The ground-state spin of spins 3/2 on a gyroelongated hexagonal pyramid

All 13 sites have spin s = 3/2. H = Σ J Sᵢ·Sⱼ over 30 bonds:
J = 1 on the path 1–2–…–12, 1–6, 1–7, 1–8, 1–13, 2–8, 2–9, 2–13, 3–9, 3–10, 3–13, 4–10, 4–11, 4–13, 5–11, 5–12, 5–13, 6–12, 6–13, 7–12
Without diagonalizing, which total spin from 1/2 to 39/2 has the least energy E(S)? M is the total Sᶻ.

Bounds are rounded outwards (lower ones down, upper ones up). Differences and the percentage come from the printed bounds.

Lieb–Mattis fails on the loop 1–2–8–1, with its 3 antiferromagnetic bonds. A best collinear state turns 2, 4, 6, 7, 9, 11 down and frustrates 9 bonds, for an energy −67.5 + 2×20.25 = −27 and |M| = 3/2.

S(A) sums the spins on the sites A, and a ⊗ b → c gives the sizes of two spins and of their sum. In a coupled state Sᵢ acts as gᵢS(A) (projection theorem), with g = 1 at first. Joining A to B adds the energy K times the product S(A)·S(B), where K = Σ J gᵢgⱼ over the bonds between them:
  Align S(1,3,5) to 9/2: g = 1/3.
  Align S(2,4,6) to 9/2: g = 1/3.
  Align S(8,12) to 3: g = 1/2.
  Align S(9,11) to 3: g = 1/2.
  S(9,11) with S₁₀, 3 ⊗ 3/2 → 3/2: product (3.75 − 12 − 3.75)/2 = −6, K = 2×1×(1/2) = 1, energy −6; g scales by (12 − 6)/3.75 = 8/5 and −3/5.
  S₇ with S(9,10,11), 3/2 ⊗ 3/2 → 3: product (12 − 3.75 − 3.75)/2 = 2.25, K = 0, energy 0; g scales by 1/2 and 1/2.
  S(7,9,10,11) with S(8,12), 3 ⊗ 3 → 0: product (0 − 12 − 12)/2 = −12, K = 2×1×(1/2)×(1/2) + 2×1×(2/5)×(1/2) = 0.9, energy −10.8.
  S(1,3,5) with S(2,4,6), 9/2 ⊗ 9/2 → 2: product (6 − 24.75 − 24.75)/2 = −21.75, K = 6×1×(1/3)×(1/3) = 2/3, energy −14.5; g scales by 1/2 and 1/2.
  S(1…6) with S₁₃, 2 ⊗ 3/2 → 1/2: product (0.75 − 6 − 3.75)/2 = −4.5, K = 6×1×(1/6) = 1, energy −4.5.
So min E ≤ −6 − 10.8 − 14.5 − 4.5 = −35.8, with S = 1/2 carried by S(1…6,13). A matrix-product state certifies E(1/2) ≤ −38.51. Any sector with a lower bound above that is out.

Split H − 5.65M into solvable pieces, whose minima add up to a lower bound. M′ is a piece's own M:
  0.5 S₇·S₈ − 0.95M′ is least at 3/2 ⊗ 3/2 → 1: 0.5×(−2.75) − 0.95×1 = −2.325; likewise S₇·S₁₂, S₈·S₉, S₉·S₁₀, S₁₀·S₁₁ and S₁₁·S₁₂
  0.25 S(1,2,8)² − 1.25M′ is least at spin 3/2: 0.25×3.75 − 1.25×(3/2) = −0.9375; likewise S(1,6,7)², S(2,3,9)², S(3,4,10)², S(4,5,11)² and S(5,6,12)²
  0.25 S(1,2,13)² − 0.95M′ is least at spin 3/2: 0.25×3.75 − 0.95×(3/2) = −0.4875; likewise S(1,6,13)², S(2,3,13)², S(3,4,13)², S(4,5,13)² and S(5,6,13)²
  0.25 S(1,7,8)² − 1.25M′ is least at spin 3/2: 0.25×3.75 − 1.25×(3/2) = −0.9375; likewise S(2,8,9)², S(3,9,10)², S(4,10,11)², S(5,11,12)² and S(6,7,12)²
Bonds in several pieces get their full J: 2×0.5 = 1 on 1–2, 1–7, 1–13, 7–8 (and bonds equivalent by symmetry). The pieces' fields total 3×1.25 + 2×0.95 = 5.65 on 1…12; 6×0.95 = 5.7 on 13. The field in excess on single spins costs at most 0.05×(3/2) = 0.075. Subtract the squares' s(s+1) terms, 50.625. The sum is −6×2.325 − 6×0.9375 − 6×0.4875 − 6×0.9375 − 0.075 − 50.625 = −78.825, so at M = S, E(S) ≥ −78.825 + 5.65S. That reaches −38.51 at S ≈ 7.14, and excludes S ≥ 15/2.

A moment bound minimizes ⟨H⟩ requiring only ⟨O†O⟩ ≥ 0 for spin polynomials O of a given degree (at degree 3, scalars and vectors on connected sites), and that S² acts as S(S+1) in the moments used. Optimality adds two facts about a sector's lowest state: ⟨[H, Sᵢ·Sⱼ×Sₖ]⟩ = 0, and ⟨[O, [H, O]]⟩ ≥ 0 for O = Σ c Sᵢ·Sⱼ. Certified bounds on E(S) (costs are for S = 1/2), with a dash where one wasn't run:
S | multiplets | degree 1 (11 moments, <0.1 s) ≥ | degree 2 (308, 0.4 s) ≥ | + optimality (308, 0.8 s) ≥ | + degree 3 (2838, 19 s) ≥ | trial ≤
1/2 | 369,512 | −48.563 | −40.396 | −40.167 | −39.358 | −38.510
3/2 | 679,172 | −47.813 | −39.633 | −39.424 | −38.635 | −37.665
5/2 | 884,520 | −46.563 | −38.326 | – | – | –
7/2 | 966,602 | −44.813 | −36.470 | – | – | –
9/2 | 933,712 | −42.563 | −34.078 | – | – | –
11/2 | 815,112 | −39.813 | −31.155 | – | – | –
13/2 | 649,936 | −36.563 | – | – | – | –
The spins not listed are already excluded.

Degree 1 removes S = 13/2; degree 2 removes S = 5/2 to 11/2; optimality removes none; degree 3 removes none. E(1/2) is enclosed to 0.848 (2.2% of 38.51). The bounds don't decide between S = 1/2 and 3/2. The trial energy for S = 3/2 is 0.845 above that for 1/2, and E(3/2) is enclosed to 0.97.

Uncertified, symmetrized ⟨Sᵢ·Sⱼ⟩ at S = 1/2 in the last relaxation (trial state in brackets), for one bond of each symmetry class: −1.92 (−2.17) on 1–2, −0.67 (−0.40) on 1–7, −0.95 (−0.86) on 1–13, −2.35 (−2.58) on 7–8.